The ground-state spin of Cu₁₇ as a ring of 17 with third-neighbour bonds

All 17 sites are Cu²⁺ (s = 1/2). H = Σ J Sᵢ·Sⱼ over 34 bonds (model values, cm⁻¹):
J = 60 on the path 1–2–…–17, 1–17
J = 20 on 1–4, 1–15, 2–5, 2–16, 3–6, 3–17, 4–7, 5–8, 6–9, 7–10, 8–11, 9–12, 10–13, 11–14, 12–15, 13–16, 14–17
Without diagonalizing, which total spin from 1/2 to 17/2 has the least energy E(S)? M is the total Sᶻ.

Bounds are rounded outwards (lower ones down, upper ones up) unless marked “about”. Differences and the percentage come from the printed bounds.

Lieb–Mattis fails on the loop 1–2–3–6–9–12–15–1, with its 7 antiferromagnetic bonds. A best collinear state turns 2, 4, 6, 8, 10, 12, 14, 16 down and frustrates 1–15, 1–17, 2–16, 3–17, for an energy −340 + 2×30 = −280 and |M| = 1/2. A matrix-product state certifies E(1/2) ≤ −503.07. Any sector with a lower bound above that is out.

Split H − 80M into solvable pieces and their symmetry images, whose minima add up to a lower bound. S(A) sums the spins on the sites A, and a ⊗ b → c gives the sizes of two spins and of their sum. M′ is a piece's own M:
  20 S(1,3)·S(2,4) − 20M′ is least at 1 ⊗ 1 → 0: 20×(−2) − 20×0 = −40 [17 images]
Bonds in several pieces get their full J: 3×20 = 60 on 1–2 (and bonds equivalent by symmetry). The pieces' fields total 4×20 = 80 on every site. The sum is −17×40 = −680, so at M = S, E(S) ≥ −680 + 80S. That reaches −503.07 at S ≈ 2.21, and excludes S ≥ 5/2.

A moment bound minimizes ⟨H⟩ requiring only ⟨O†O⟩ ≥ 0 for spin polynomials O of a given degree (at degree 3, scalars and vectors on connected sites), and that S² acts as S(S+1) in the moments used. Optimality adds two facts about a sector's lowest state: ⟨[H, Sᵢ·Sⱼ×Sₖ]⟩ = 0, and ⟨[O, [H, O]]⟩ ≥ 0 for O = Σ c Sᵢ·Sⱼ. Certified bounds on E(S) (costs are for S = 1/2), with a dash where one wasn't run:
S | multiplets | degree 1 (8 moments, <0.1 s) ≥ | degree 2 (260, 0.5 s) ≥ | + optimality (260, 0.8 s) ≥ | + degree 3 (1562, 7 s) ≥ | trial ≤
1/2 | 4862 | −961.90 | −514.40 | −512.88 | −506.50 | −503.07
3/2 | 7072 | −934.38 | −485.76 | −482.75 | −474.89 | −461.97
5/2 | 6188 | −888.50 | −427.82 | – | – | –
The spins not listed are already excluded.

Degree 1 removes none; degree 2 removes S = 3/2. E(1/2) is enclosed to 3.43 cm⁻¹ (0.68% of 503.07). So the ground state has S = 1/2, as the collinear state suggests. The lowest level of another spin lies between −474.89 + 503.07 = 28.18 and −461.97 + 506.5 = 44.53 cm⁻¹ higher. In H − hM, no higher spin crosses before h = 28.18 cm⁻¹, about 30 T at g = 2 (0.9337 cm⁻¹ per tesla).

Uncertified, symmetrized ⟨Sᵢ·Sⱼ⟩ at S = 1/2 in the last relaxation (trial state in brackets), for one bond of each symmetry class: −0.43 (−0.43) on 1–2, −0.20 (−0.20) on 1–4.